Choosing N-representability conditions beyond P, Q and G: 8 electrons in 7 orbitals of the anion [CH2-]C1=[SiH]O1

The anion C₂H₃OSi⁻ (SMILES [CH2-]C1=[SiH]O1, with its heavy atoms numbered from the left). Bond lengths in Å: C1–C2 1.32; Si–O 1.86; C2–O 1.36. We keep 8 electrons in 7 localized RHF/cc-pVDZ orbitals, and freeze the other 30. Filled in the mean field: 1 = σ(C2–O), 2 = σ(Si–O), 3 = sp(Si), 4 = π(C1–C2). Empty: 5 = σ*(Si–O), 6 = π*(C1–C2), 7 = σ*(C2–O).

H = Σ h_pq E_pq + ½ Σ (pq|rs)(E_pq E_rs − δ_qr E_ps), where E_pq = a_p†a_q + b_p†b_q, and a and b annihilate up and down electrons. Our bounds are for this finite model, defined by these rounded integrals, with h_pq = h_qp, (pq|rs) = (qp|rs) = (rs|pq) and all others zero. Repulsion integrals under 8 were replaced by their mean field. All energies are in millihartree.
h11 = −3896, h22 = −3255, h33 = −1911, h44 = −2088, h55 = −2027, h66 = −2136, h77 = −2535, h12 = −232, h13 = 41, h14 = 1, h15 = 108, h17 = 228, h23 = −62, h24 = 1, h25 = 330, h27 = 58, h34 = 19, h35 = −210, h36 = −37, h46 = 350, h56 = −6, h57 = −37, h67 = 2
(11|11) = 840, (11|22) = 587, (11|33) = 224, (11|44) = 325, (11|55) = 359, (11|66) = 434, (11|77) = 719, (22|22) = 722, (22|33) = 256, (22|44) = 235, (22|55) = 425, (22|66) = 313, (22|77) = 520, (33|33) = 438, (33|44) = 165, (33|55) = 339, (33|66) = 192, (33|77) = 215, (44|44) = 457, (44|55) = 194, (44|66) = 443, (44|77) = 357, (55|55) = 385, (55|66) = 240, (55|77) = 329, (66|66) = 502, (66|77) = 468, (77|77) = 693
(12|12) = 50, (15|15) = 14, (16|16) = 14, (17|17) = 177, (25|25) = 91, (27|27) = 28, (35|35) = 53, (46|46) = 118, (47|47) = 10, (57|57) = 8, (67|67) = 30
(11|13) = −18, (11|15) = −47, (11|17) = −90, (11|25) = −120, (11|27) = −18, (11|35) = 41, (11|36) = 12, (11|46) = −102, (22|12) = 50, (22|13) = −9, (22|15) = −31, (22|17) = −139, (22|23) = 8, (22|25) = −137, (22|35) = 60, (22|46) = −59, (33|12) = 19, (33|25) = 42, (33|36) = −17, (33|46) = −31, (44|12) = −13, (44|17) = 58, (44|25) = −18, (44|27) = −18, (44|35) = 9, (44|36) = 15, (44|46) = 26, (55|12) = 33, (55|17) = −50, (55|23) = 9, (55|25) = −11, (55|35) = 24, (55|46) = −42, (66|12) = −10, (66|15) = −12, (66|17) = 67, (66|25) = −33, (66|27) = −22, (66|35) = 16, (66|36) = 17, (66|46) = −44, (77|12) = −12, (77|13) = −14, (77|15) = −35, (77|17) = −27, (77|25) = −103, (77|27) = −14, (77|35) = 33, (77|36) = 14, (77|46) = −109
(12|15) = −15, (12|17) = −14, (12|27) = −22, (12|57) = 14, (14|16) = −8, (14|67) = −12, (15|17) = 11, (15|25) = 16, (15|27) = 12, (16|47) = −10, (16|67) = 15, (17|25) = 62, (17|27) = −24, (17|35) = −11, (17|46) = −27, (17|57) = −13, (23|25) = 10, (23|35) = 15, (27|57) = −10, (47|67) = −16

How cheaply can we bound the energy E of the lowest singlet to within 0.5? The variational 2-RDM (two-electron reduced density matrix) lower bound, or bootstrap, is a semidefinite program. Its unknowns are the one- and two-body moments (expectation values), and it minimizes ⟨H⟩ under conditions that the true state meets. The moments that it finds, the minimizer, need not be those of any state. They can be taken real, and averaged over spin rotations. We start with the sum rules ⟨N⟩ = 8, ⟨E_pq N⟩ = 8⟨E_pq⟩ and ⟨S²⟩ = 0, and with ⟨O†O⟩ ≥ 0 for every O that removes two electrons (the P condition), adds two (Q) or moves one (G). At each step we try further conditions, going on to larger ones, up to a limit, if none gains much. We shortlist them by their results, and from that list keep the cheapest that meets the target, or else the cheapest that gains at least nine tenths as much as the best.

For orbital 1, say, α1 = a1†a1, β1 = b1†b1, α1′ = 1 − α1, n1 = E11, m1 = 2 − n1, S1 is its spin, and z1, s1 and d1 project on zero, single and double occupation. A configuration lists the number of electrons in each orbital. The upper bound comes from a truncated configuration-interaction (CI) trial state, here multireference CISD (up to two electrons moved from 2222000, 2220020 or 0222002), at −12823.98. Its main configurations, with their weights rounded down, are 2222000 95.8%, 2220020 2.2%, 0222002 0.50%, 2022200 0.41%, 2202200 0.36%, 1122101 0.25%. We build several such states with the help of full CI, which is affordable here, and pick one with a small error. Full CI also guides the search, by showing how much is left to gain. Numbers are computed in floating point unless they are called proved. Proved bounds are rounded outwards. Unproved energies and gains can be off by 1 in their last digit, as we round them so that they add up. Working uses the printed numbers, an expectation value given without working uses the unrounded moments, and a 0 may be a small number rounded.

Step 1. P, Q and G give −12827.91, which leaves a gap of 3.93. We show a few of the moments, rounded, in units of 10⁻⁴. We mostly pick ones that differ a lot from the trial state's, or that a test below depends on.
moment | meaning | trial state | minimizer
d7 | σ*(C2–O) doubly occupied | 62 | 75
m2m4 | holes in σ(Si–O) times holes in π(C1–C2) | 8 | 286
m2n7 | holes in σ(Si–O) times electrons in σ*(C2–O) | 52 | 104
m4n5 | holes in π(C1–C2) times electrons in σ*(Si–O) | 11 | 302
n5n6 | electrons in σ*(Si–O) times electrons in π*(C1–C2) | 10 | 320
S5·S7 | spin correlation of σ*(Si–O) and σ*(C2–O) | −7 | −16
E52² | a pair from σ(Si–O) to σ*(Si–O) | −1299 | −1484
Against the trial state, the minimizer changes the terms of H that move no electrons by +4.8. Among the others, it saves most on moving a pair from σ(Si–O) to σ*(Si–O) (−1.7), then two electrons from σ(C2–O) and σ(Si–O) to σ*(Si–O) and σ*(C2–O) (−1.3), then a pair from σ(C2–O) to σ*(C2–O) (−1.0).
With K = n5 + n6 + n7 electrons excited, ⟨K(K − 1)⟩/⟨K⟩ would be 1 for double excitations alone. It is 1.03 in the trial state and 2.11 in the minimizer, whose excitations come in larger bunches.

Erdahl's T1 condition is ⟨O†O + OO†⟩ ≥ 0 for any sum O of products of three annihilators. The three-body terms cancel. T2 is like T1, but for products of a creator followed by two annihilators. The negative eigenvalues of the whole T1 matrix, over spin orbitals, add up to −1035 in those units, with most weight on products of the orbitals 267 (13%), 266 (10%), 467 (9%) and 167 (8%). Those of T2 add up to −6201, led by 4†26 (7%), 6†45 (5%), 6†46 (3%) and 4†46 (2%).

To find the numbered tests, we scan thousands of simple inequalities at the minimizer, and pick a few that it breaks, favouring short ones with a large estimated gain.

(1) W = 2 S1·S7 + S5·S7 vanishes unless σ*(C2–O) has an unpaired electron. If only orbital 1 has one too, W ≥ −3/2, and if only 5 has, W ≥ −¾. If both have, W is ¾ in the quartet and −¾ ± ½√3 in the doublets. So, rounding down, W ≥ −(13/8) s7.
⟨(13/8) s7 + 2 S1·S7 + S5·S7⟩ = (13/8)(28) + 2(−22) + (−16) = −14.5, which is impossible. The trial state gives 7.9.

(2) An odd number of electrons in σ(C2–O), σ(Si–O) and σ*(C2–O) leaves a net spin. With Y = m1 + m2 − n7 − 1 and T = S1 + S2 + S7, Y + 2Tz is odd, so its square is at least 1, and averaging over rotations gives 3Y² + 4T² ≥ 3.
⟨Y²⟩ = ⟨1 − m1 − m2 + 3 n7 + 2 z1 + 2 z2 + 2 d7 + 2 m1m2 − 2 m1n7 − 2 m2n7⟩ = 10000 − 163 − 165 + 3(178) + 2(63) + 2(66) + 2(75) + 2(56) − 2(295) − 2(104) = 9928
⟨T²⟩ = ⟨¾ s1 + ¾ s2 + ¾ s7 + 2 S1·S2 + 2 S1·S7 + 2 S2·S7⟩ = ¾(37) + ¾(32) + ¾(28) + 2(−14) + 2(−22) + 2(9) = 18.75
⟨3Y² + 4T² − 3⟩ = 3(9928) + 4(18.75) − 30000 = −141, which is impossible. The trial state gives 28.9.

(3) This tests the amplitude for moving a pair from π(C1–C2) to π*(C1–C2) with the T2 operators u = b2†a4b4 and v = b2†a6b6, writing (u,v) for ⟨u†v + vu†⟩.
(u,u) = ⟨β2′α4β4 + β2α4′β4′⟩ = ⟨½ m2 + z4 − ½ m2m4⟩ = ½(165) + 240 − ½(286) = 179.5
(v,v) = ⟨β2′α6β6 + β2α6′β6′⟩ = ⟨1 − ½ m2 − n6 + d6 + ½ m2n6⟩ = 10000 − ½(165) − 510 + 248 + ½(276) = 9793.5
(u,v) = ⟨a6†b6†b4a4⟩ = ⟨½ E64²⟩ = ½(−3050) = −1525
For O = 7u + v, (O,O) = 49(179.5) + 9793.5 + 14(−1525) = −2761, which is impossible. The trial state gives 3019.

T2′ extends T2 by letting each of its two squares add its own single annihilators, on any of the same orbitals, to O. Braces limit O to some orbitals. Three sets in braces give the orbitals for each of O's three factors. Doublet or quartet limits O to that spin. We can ask that a few orbitals have a positive reduced density matrix, with only the electron numbers and spins that the other orbitals can complete. Its higher moments are new unknowns, shared with any other condition on those orbitals.
A condition's cost is its number of Lagrange multipliers: one for an equation or inequality, and r(r + 1)/2 for each spin block with r rows, which makes 3724 for P, Q and G. Its least eigenvalue is that of its matrix at the current minimizer, in the moments' units, with a row for each distinct product of operators. Its gain is the rise in the bound when we add it and solve again. A density matrix has a row for each allowed state. Higher moments are chosen to make the least eigenvalue as large as possible, even where kept conditions share them.
To search for good orbitals for a type of condition, we estimate the gains of many choices, solve with up to three of the most promising, and list the best. Other candidates may just take the orbitals of a numbered test. In all we solve with 16 conditions, and list 11.
condition | cost | least eigenvalue | gain
(2) for every choice of orbitals | 35 | – | 0.17
density matrix of {2,4,6} | 105 | −6.5 | 0.42
density matrix of {4,5,6} | 105 | −5.7 | 0.46
density matrix of {1,5,7} | 105 | −1.3 | 0.20
density matrix of {1,2,7} | 105 | −0.64 | 0.28
(1) for every choice of orbitals | 210 | – | 0.04
T1 on {1,4,6,7} | 220 | −25 | 0.75
T2 on {2,4,6} | 423 | −94 | 0.29
T2′ on {1,4,7}†{1,4}{6,7} | 606 | −25 | 0.66
T2 on {1,2,4,7}†{4,6}{1,4,6} | 606 | −60 | 0.71
quartet T1 | 630 | −18 | 0.54
We keep T1 on {1,4,6,7}, and the gap falls to 3.18.

Step 2.
moment | meaning | trial state | minimizer
d5 | σ*(Si–O) doubly occupied | 82 | 104
m2m4 | holes in σ(Si–O) times holes in π(C1–C2) | 8 | 281
m2n6 | holes in σ(Si–O) times electrons in π*(C1–C2) | 8 | 274
n5n6 | electrons in σ*(Si–O) times electrons in π*(C1–C2) | 10 | 289
E52² | a pair from σ(Si–O) to σ*(Si–O) | −1299 | −1474
⟨K(K − 1)⟩/⟨K⟩ is 2.03, against 1.03 in the trial state.

The negative eigenvalues of T1 add up to −1031, led by 267 (13%), 266 (10%), 127 (6%) and 147 (6%). Those of T2 add up to −6116, led by 4†26 (7%), 6†45 (3%), 2†14 (3%) and 4†27 (3%).

(4) This tests the amplitude for moving a pair from π(C1–C2) to π*(C1–C2) with the T2 operators u = E46a2 and v = E64a2.
(u,u) = ⟨m2 − ½ m2m4 − ½ m2n6 + ½ m4n6 − 2 S4·S6⟩ = 163 − ½(281) − ½(274) + ½(957) − 2(−9) = 382
(v,v) = ⟨2 − m2 − m4 − n6 + ½ m2m4 + ½ m2n6 + ½ m4n6 − 2 S4·S6⟩ = 20000 − 163 − 488 − 501 + ½(281) + ½(274) + ½(957) − 2(−9) = 19622
(u,v) = ⟨E64²⟩ = −3014
For O = 7u + v, (O,O) = 49(382) + 19622 + 14(−3014) = −3856, which is impossible. The trial state gives 7298. Mixing in 3856/11154 ≈ 35% of the trial state would repair it, so alone it can close at most that much of the gap.

(5) The spin of σ(C2–O) can couple to σ*(Si–O) only while that holds one electron, and S1·S5 is −¾ in a singlet and ¼ in a triplet. So S1·S5 ≤ ¼ s5.
⟨¼ s5 − S1·S5⟩ = ¼(28) − 13 = −6, which is impossible. The trial state gives 3.5. So alone it can close at most 6/9.5 ≈ 63% of the gap.

We solve with 14 conditions, and list 8.
condition | cost | least eigenvalue | gain
(4) alone | 1 | – | 0.09
(5) alone | 1 | – | 0.02
T1 on {1,2,7} | 37 | −9.8 | 0.14
(5) for every choice of orbitals | 42 | – | 0.03
density matrix of {2,4,6} | 105 | −6.4 | 0.49
T2′ on {1,2}†{4,6}{4,6} | 139 | −61 | 0.30
T1 on {1,7}{1,2,5,6}{2,5,6,7} | 573 | −18 | 0.60
quartet T1 | 630 | −22 | 0.67
The last addition has raised the gain of quartet T1 from 0.54 to 0.67. We keep quartet T1, and the gap falls to 2.51.

Step 3.
moment | meaning | trial state | minimizer
m2n6 | holes in σ(Si–O) times electrons in π*(C1–C2) | 8 | 258
m4n5 | holes in π(C1–C2) times electrons in σ*(Si–O) | 11 | 247
n5n6 | electrons in σ*(Si–O) times electrons in π*(C1–C2) | 10 | 269
E52² | a pair from σ(Si–O) to σ*(Si–O) | −1299 | −1496
E71² | a pair from σ(C2–O) to σ*(C2–O) | −1438 | −1473
⟨K(K − 1)⟩/⟨K⟩ is 1.96, against 1.03 in the trial state.

The negative eigenvalues of T1 add up to −416, led by 266 (22%), 445 (5%), 157 (5%) and 346 (4%). Those of T2 add up to −3586, led by 4†26 (10%), 6†46 (4%), 6†45 (3%) and 4†46 (3%).

We solve with 21 conditions, and list 9.
condition | cost | least eigenvalue | gain
density matrix of {2,4,6} | 105 | −5.3 | 0.34
T1 on {1,2}{1,4,6}{1,4,6} | 130 | −46 | 0.13
T1 on {1,2,4,6} | 220 | −47 | 0.13
T1 on {1,7}{1,2,5,6}{2,5,6,7} | 573 | −6.7 | 0.26
T2 on {1,2,4,6}†{4,6}{2,4,6} | 606 | −76 | 0.27
T1 on {2,6,7}{1,2,4,6}{1,4,6,7} | 796 | −45 | 0.33
T1 on {1,2,3,5,7} | 875 | −13 | 0.51
density matrix of {2,3,4,6} | 902 | −1.7 | 0.43
quartet T2 on {1,3,4,6,7}†{1,4,6,7}{2,4,6,7} | 1275 | −46 | 0.28
We keep T1 on {1,2,3,5,7}, and the gap falls to 2.00.

Step 4.
moment | meaning | trial state | minimizer
m2n6 | holes in σ(Si–O) times electrons in π*(C1–C2) | 8 | 254
m4n5 | holes in π(C1–C2) times electrons in σ*(Si–O) | 11 | 260
n5n6 | electrons in σ*(Si–O) times electrons in π*(C1–C2) | 10 | 258
E52² | a pair from σ(Si–O) to σ*(Si–O) | −1299 | −1472
E61E74 | electrons from σ(C2–O) to π*(C1–C2) and from π(C1–C2) to σ*(C2–O) | 109 | 230
Against the trial state, the minimizer changes the terms of H that move no electrons by +3.49. Among the others, it saves most on moving a pair from σ(Si–O) to σ*(Si–O) (−1.57), then two electrons from σ(C2–O) and π(C1–C2) to π*(C1–C2) and σ*(C2–O) (−0.53).
⟨K(K − 1)⟩/⟨K⟩ is 1.88, against 1.03 in the trial state.

The negative eigenvalues of T1 add up to −328, led by 266 (28%), 445 (10%), 267 (5%) and 456 (4%). Those of T2 add up to −3085, led by 4†26 (12%), 6†45 (4%), 6†46 (4%) and 4†46 (3%).

We solve with 10 conditions, and list 6.
condition | cost | least eigenvalue | gain
quartet T1 on {1,2,3,4,5,6} | 210 | 0.06 | 0.00
T1 on {1,2,4,6,7} | 875 | −47 | 0.24
T2′ on {1,2,4,6}†{4,6}{2,4,6} | 898 | −113 | 0.34
density matrix of {2,3,4,6} | 902 | −1.8 | 0.45
density matrix of {2,4,6,7} | 902 | −1.8 | 0.49
T2 on {1,2,4,6}†{4,6}{2,4,5,6} | 1386 | −82 | 0.37
We keep the density matrix of {2,4,6,7}, and the gap falls to 1.51.

Step 5.
moment | meaning | trial state | minimizer
d7 | σ*(C2–O) doubly occupied | 62 | 67
m3n7 | holes in sp(Si) times electrons in σ*(C2–O) | 3 | 60
n5n7 | electrons in σ*(Si–O) times electrons in σ*(C2–O) | 30 | 104
E41E76 | electrons from σ(C2–O) to π(C1–C2) and from π*(C1–C2) to σ*(C2–O) | 108 | 148
E51E72 | electrons from σ(C2–O) to σ*(Si–O) and from σ(Si–O) to σ*(C2–O) | 239 | 152
⟨K(K − 1)⟩/⟨K⟩ is 1.31, against 1.03 in the trial state.

The negative eigenvalues of T1 add up to −110, led by 456 (10%), 146 (8%), 467 (7%) and 157 (7%). Those of T2 add up to −1143, led by 6†46 (3%), 7†17 (3%), 3†25 (3%) and 1†17 (3%).

(6) This tests the amplitude for moving two electrons from σ(C2–O) and π*(C1–C2) to π(C1–C2) and σ*(C2–O) with the T2 operators u = b7†a1a7, v = b5†a2a7 and w = b6†a4a7.
(u,u) = ⟨α1α7β7′ + α1′α7′β7⟩ = ⟨½ n7 − d7 + ⅔ S1·S7⟩ = 4
(v,v) = ⟨α2β5′α7 + α2′β5α7′⟩ = ⟨½ n7 + ¼ m2n5 − ¼ m2n7 − ¼ n5n7 + ⅓ S2·S5 + ⅓ S2·S7 + ⅓ S5·S7⟩ = 92
(w,w) = ⟨α4β6′α7 + α4′β6α7′⟩ = ⟨½ n7 + ¼ m4n6 − ¼ m4n7 − ¼ n6n7 + ⅓ S4·S6 + ⅓ S4·S7 + ⅓ S6·S7⟩ = 301
(u,v) = ⟨−a2†b7†b5a1⟩ = ⟨−⅓ E21E75 − ⅙ E71E25⟩ = 16
(u,w) = ⟨−a4†b7†b6a1⟩ = ⟨−⅓ E41E76 − ⅙ E71E46⟩ = −35
(v,w) = ⟨−a2†b6†b5a4⟩ = ⟨−⅓ E24E65 − ⅙ E64E25⟩ = 14
For O = 17u − 3v + 2w, (O,O) = 289(4) + 9(92) + 4(301) − 102(16) + 68(−35) − 12(14) = −992, which is impossible. The trial state gives 473.

We solve with 25 conditions, and list 12. From a long list like this one we also drop some at random, but never the best of all.
condition | cost | least eigenvalue | gain
(6) with any coefficients | 6 | −3.0 | 0.09
quartet T1 on {1,2,3,4,5,6} | 210 | 0.08 | 0.00
T2 on {5,6,7}†{7}{1,2,4} | 216 | −3.1 | 0.09
density matrix of {1,2,5,7} | 902 | −0.23 | 0.32
T2 on {2,5,7}†{1,7}{1,2,3,5} | 1266 | −4.4 | 0.11
T1 on {1,2,4}{1,6,7}{2,3,4,6,7} | 1602 | −3.1 | 0.06
density matrices of {1,2,5,7} and {1,4,6,7} | 1804 | −0.23 | 0.46
T1 on {1,2,4,5,6,7} | 2695 | −8.7 | 0.13
T2 on {1,2,4,6,7}†{1,4,6,7}{1,4,6,7} | 3705 | −5.2 | 0.09
all of T1 | 6958 | −9.4 | 0.22
T2 on {1,2,3,5,7}†{1,2,3,7}{2,3,5,7} | 7945 | −11 | 0.36
T2 on {1,2,3,5,7}†{1,2,3,7}{1,2,3,5,6} | 14575 | −11 | 0.39
We keep the density matrices of {1,2,5,7} and {1,4,6,7}, and the gap falls to 1.05.

Step 6. The unit is now 10⁻⁵.
moment | meaning | trial state | minimizer
d7 | σ*(C2–O) doubly occupied | 618 | 638
m1m3 | holes in σ(C2–O) times holes in sp(Si) | 23 | 241
n5n6 | electrons in σ*(Si–O) times electrons in π*(C1–C2) | 105 | 357
S1·S7 | spin correlation of σ(C2–O) and σ*(C2–O) | −205 | −226
E71E52 | electrons from σ(C2–O) to σ*(C2–O) and from σ(Si–O) to σ*(Si–O) | −9716 | −10072

The negative eigenvalues of T1 add up to −472, led by 167 (9%), 147 (7%), 355 (7%) and 466 (7%). Those of T2 add up to −4755, led by 6†46 (4%), 1†35 (3%), 7†17 (3%) and 1†17 (3%).

(7) This tests the amplitude for moving two electrons from σ(C2–O) and π*(C1–C2) to π(C1–C2) and σ*(C2–O) with the T2 operators u = b7†a1a7, v = b7†a4a6, w = b5†a2a7 and x = b6†a4a7.
(u,u) = ⟨α1α7β7′ + α1′α7′β7⟩ = ⟨½ n7 − d7 + ⅔ S1·S7⟩ = 40
(v,v) = ⟨α4α6β7′ + α4′α6′β7⟩ = ⟨½ n6 − ¼ m4n6 + ¼ m4n7 − ¼ n6n7 + ⅓ S4·S6 + ⅓ S4·S7 + ⅓ S6·S7⟩ = 21
(w,w) = ⟨α2β5′α7 + α2′β5α7′⟩ = ⟨½ n7 + ¼ m2n5 − ¼ m2n7 − ¼ n5n7 + ⅓ S2·S5 + ⅓ S2·S7 + ⅓ S5·S7⟩ = 1021
(x,x) = ⟨α4β6′α7 + α4′β6α7′⟩ = ⟨½ n7 + ¼ m4n6 − ¼ m4n7 − ¼ n6n7 + ⅓ S4·S6 + ⅓ S4·S7 + ⅓ S6·S7⟩ = 3028
(u,v) = ⟨a1†a7†a6a4⟩ = ⟨⅙ E14E76 − ⅙ E74E16⟩ = 18
(u,w) = ⟨−a2†b7†b5a1⟩ = ⟨−⅓ E21E75 − ⅙ E71E25⟩ = 138
(u,x) = ⟨−a4†b7†b6a1⟩ = ⟨−⅓ E41E76 − ⅙ E71E46⟩ = −282
(v,w) = 0
(v,x) = ⟨−a7†b7†b6a6⟩ = ⟨−½ E76²⟩ = −142
(w,x) = ⟨−a2†b6†b5a4⟩ = ⟨−⅓ E24E65 − ⅙ E64E25⟩ = 9
For O = 14u − 3v − 2w + x, (O,O) = 196(40) + 9(21) + 4(1021) + 3028 − 84(18) − 56(138) + 28(−282) + 12(0) − 6(−142) − 4(9) = −1179, which is impossible. The trial state gives 1325. So alone it can close at most 1179/2504 ≈ 47% of the gap.

We solve with 11 conditions, and list 10.
condition | cost | least eigenvalue | gain
(7) alone | 1 | – | 0.01
density matrices of {1,2,3}, {1,3,4}, {1,3,5} and {1,3,7} | 420 | −2.9 | 0.09
T2 on {5,6,7}†{6,7}{1,2,4} | 837 | −6.8 | 0.02
density matrix of {1,2,3,5} | 902 | −0.96 | 0.18
quartet T2 on {1,2,3,5,7}†{1,3,4,5,6,7}{2,3,4,5,6,7} | 5565 | −34 | 0.12
all of T1 | 6958 | −48 | 0.12
T2′ on {1,2,3,5,7}†{1,2,3,5}{1,3,5,7} | 9150 | −63 | 0.20
T2 on {1,2,3,5,7}†{1,2,3,7}{1,2,3,5,6} | 14575 | −40 | 0.16
T2 on {1,2,3,5,6,7}†{1,3,5,7}{1,2,3,5,6} | 20961 | −45 | 0.21
all of T2 | 69874 | −131 | 0.73
We keep all of T2, and the gap falls to 0.32.

These six additions cost 74305, and meet the target. Leaving out each addition in turn would lose 0.00, 0.00, 0.00, 0.00, 0.00 and 0.73. So the density matrices of {1,2,5,7} and {1,4,6,7}, the costliest that the target can spare, could now be dropped, which would save 1804 and leave a gap of 0.32. For comparison, P, Q and G would leave 1.58 with all of T1 at a cost of 6958, or 0.32 with all of T2′ at a cost of 74781.

For the conditions that we kept, the Lagrange multipliers write H as a constant plus terms with nonnegative expectation values (a sum-of-squares certificate, too long to print). Rounding them and the trial state, checking in exact arithmetic and rounding the result outwards proves −12824.30 ≤ E ≤ −12823.97.
Evaluating the certificate in the trial state shows where the remaining gap is, rounded so as to add up: 0.01 in Q, 0.02 in G and 0.29 in all of T2. The other conditions have under 0.01 each. Full CI gives −12824.25, so 0.27 of the gap is the trial state's own error.